Electrons at fillings 2/9, 2/5 and 3/5 of bilayer graphene's N = 2 Landau level, between two metal gates

Spin-polarized electrons on the infinite plane are confined to bilayer graphene's N = 2 Landau level, with ν particles per flux quantum. Lengths are in magnetic lengths ℓ, and energies in e²/ℓ. Metal planes lie at distance 3 on both sides. The pair potential is v(r) = Σⱼ (−1)ʲ/√(r² + 36j²), summed over all integers j, with transform v̂(k) = 2π tanh(3k)/k. The level's form factor is F = 1 − (1/2)x + (1/16)x², with x = k². We bound ε, the least interaction energy per particle less the uniform mean field, in this projected model.

Bounds are rounded outwards: lower ones and their terms down, and upper ones (the trial states' energies) up. Gaps and percentages come from the printed numbers.

The guiding centres Rⱼ have a structure factor s = ⟨|Σⱼ exp(ik·Rⱼ)|²⟩/N ≥ 0, averaged over angles and without the mean density's peak. Write x = k² and [f] = ∫s f exp(−x/2) dx. A particle has on average aₘ = 2ν − 2(−1)ᵐ + [Lₘ] ≥ 0 partners of relative angular momentum m, with Laguerre's Lₘ(x). The statistics make aₘ = 0 for even m. Pairs of holes can't be negative in number either, so aₘ ≥ 8 − 4/ν for odd m. With U = (1 − (1/2)x + (1/16)x²)² v̂/(4π), ε = ε₀ + [U]/2, where ε₀ = −½∫U exp(−x/2) dx = −0.269246, rounded down. Since s ≥ 0, any W ≤ U has [W] ≤ [U]. A certificate is a W whose moment the constraints bound from below. Interval arithmetic proves each inequality for all x > 0.

Those are the pair constraints. For three-fermion operators O, ⟨O†O + OO†⟩ ≥ 0 gives matrix conditions on the same unknowns. T2 is for a pair with odd m and a hole with angular momentum j about it, up to some m + j. Its diagonal is aₘ/4 + [ψ] ≥ 1, where ψ = 2(i!/(i + l)!) xˡ Lᵢ⁽ˡ⁾(x)² exp(−x/2), i = min(m, j) and l = |m − j|. T1 is for three particles, up to some total angular momentum, and starts with 3a₁ + a₃ ≥ 16 − 16/(3ν).

ν = 2/9.
W = 0.1884L₀ + 0.1071L₁ + 0.0645L₂ + 0.0176L₃ + 0.0194L₄ + 0.0034L₅ = 0.4004 − 0.3835x + 0.2677x²/2 − 0.1292x³/6 + 0.0364x⁴/24 − 0.0034x⁵/120 ≤ U

x | 0.5 | 1 | 1.7 | 4 | 6 | 10 | 14.3
U | 0.4027 | 0.1574 | 0.0419 | 0 | 0.0128 | 0.8005 | 5.813
W | 0.2395 | 0.1307 | 0.0417 | −0.0109 | 0.0121 | 0.7504 | 5.798

So [W] = 0.2884 − 0.8008ν + 0.1071a₁ + 0.0176a₃ + 0.0034a₅, and ε ≥ −0.26925 + 0.05522 = −0.21403.

ν = 2/5.
W = 0.0808L₀ + 0.0415L₁ + 0.0287L₂ + 0.0118L₄ + 0.001L₅ = 0.1638 − 0.1511x + 0.1095x²/2 − 0.0572x³/6 + 0.0168x⁴/24 − 0.001x⁵/120 ≤ U

x | 0.5 | 1 | 2 | 2.7 | 4 | 6.7 | 10 | 15
U | 0.4027 | 0.1574 | 0.0221 | 0.0034 | 0 | 0.0401 | 0.8005 | 7.383
W | 0.1008 | 0.0586 | 0.0153 | 0.0033 | −0.0041 | 0.0400 | 0.7611 | 7.150

So [W] = 0.1576 − 0.3276ν + 0.0415a₁ + 0.001a₅, and ε ≥ −0.26925 + 0.01328 = −0.25597.

ν = 3/5. Use the same certificate.

So [W] ≥ 0.01770 + 0.0415(a₁ − 4/3) + 0.001(a₅ − 4/3), and ε ≥ −0.26925 + 0.00885 = −0.26040.

Upper bounds come from Hartree–Fock states. Uniform occupation gives νε₀, and each density wave adds its direct energy less its exchange. Laughlin's 1/p state has aₘ = 0 for m < p, so its energy is at most the largest that the constraints then allow. One crystal with nearly the same aₘ as another is left out.

State | ν = 2/9 | ν = 2/5 | ν = 3/5
uniform occupation | −0.0598 | −0.1076 | −0.1615
stripes | −0.1605 (period 5) | −0.2000 (period 4.3) | −0.2231 (period 4.3)
triangular Wigner crystal | −0.1917 | −0.2155 | −0.2334 (of holes)
triangular crystal of 2-particle bubbles | −0.1246 | −0.1993 | −0.2226 (of holes)
Laughlin fluid | 0.0140 (1/3 with quasiholes) | – | –
triangular crystal of 3-particle bubbles | – | −0.1720 | −0.2044 (of holes)
triangular crystal of 4-particle bubbles | – | −0.1410 | −0.1838 (of holes)
domains of Laughlin's 1/3 and 2/3 | – | −0.1055 | −0.1600

Optimized lower bounds follow, first from the pair constraints up to a given m, and last with one group of them left out.

Constraints | ν = 2/9 | ν = 2/5 | ν = 3/5 | Time
s ≥ 0 alone | −0.2693 | −0.2693 | −0.2693 | –
m ≤ 1 | −0.2654 | −0.2692 | −0.2692 | 0.03 s
m ≤ 3 | −0.2370 | −0.2648 | −0.2663 | 0.05 s
m ≤ 5 | −0.2138 | −0.2558 | −0.2603 | 0.04 s
m ≤ 7 | −0.2131 | −0.2550 | −0.2598 | 0.05 s
m ≤ 11 | −0.2127 | −0.2549 | −0.2597 | 0.09 s
m ≤ 15 | −0.2124 | −0.2547 | −0.2596 | 0.1 s
m ≤ 19 | −0.2122 | −0.2547 | −0.2596 | 0.1 s
pairs and T1 to 15 | −0.2122 | −0.2542 | −0.2593 | 0.2 s
pairs and T2 to 4 | −0.2122 | −0.2547 | −0.2596 | 0.1 s
pairs and T2 to 10 | −0.2110 | −0.2476 | −0.2548 | 0.6 s
pairs and T1 to 15 and T2 to 16 | −0.2074 | −0.2458 | −0.2536 | 1.3 s
m ≤ 19 without the statistics' zeros | −0.2126 | −0.2553 | −0.2600 | –
m ≤ 19 without aₘ ≥ 0 | −0.2657 | −0.2665 | −0.2596 | –
m ≤ 19 without hole pairs | – | – | −0.2674 | –

With gaps relative to the best trial state's gain over uniform occupation:
At ν = 2/9, −0.2074 ≤ ε ≤ −0.1917 (12%); T1 and T2 close 23% of the gap that pairs leave.
At ν = 2/5, −0.2458 ≤ ε ≤ −0.2155 (28%); T1 and T2 close 23% of the gap that pairs leave.
At ν = 3/5, −0.2536 ≤ ε ≤ −0.2334 (28%); T1 and T2 close 23% of the gap that pairs leave.

The first amplitudes at the relaxations' optima are uncertified, and 0 means under 0.0005.

m | 1 | 3 | 5 | 7
pseudopotential Vₘ | 0.275 | 0.124 | 0.0703 | 0.0413
ν = 2/9: aₘ with pair constraints | 0 | 0 | 0 | 3.39
with T1 and T2 | 0 | 0 | 1.12 | 1.03
in the best trial state | 0.03 | 0.31 | 1.03 | 1.64
ν = 2/5: aₘ with pair constraints | 0 | 2.82 | 0.93 | 4.26
with T1 and T2 | 0.06 | 3.00 | 1.67 | 0.73
in the best trial state | 0.58 | 2.01 | 2.11 | 1.28
ν = 3/5: aₘ with pair constraints | 1.33 | 3.21 | 1.95 | 4.17
with T1 and T2 | 1.37 | 3.33 | 2.45 | 1.82
in the best trial state | 1.72 | 2.67 | 2.74 | 2.19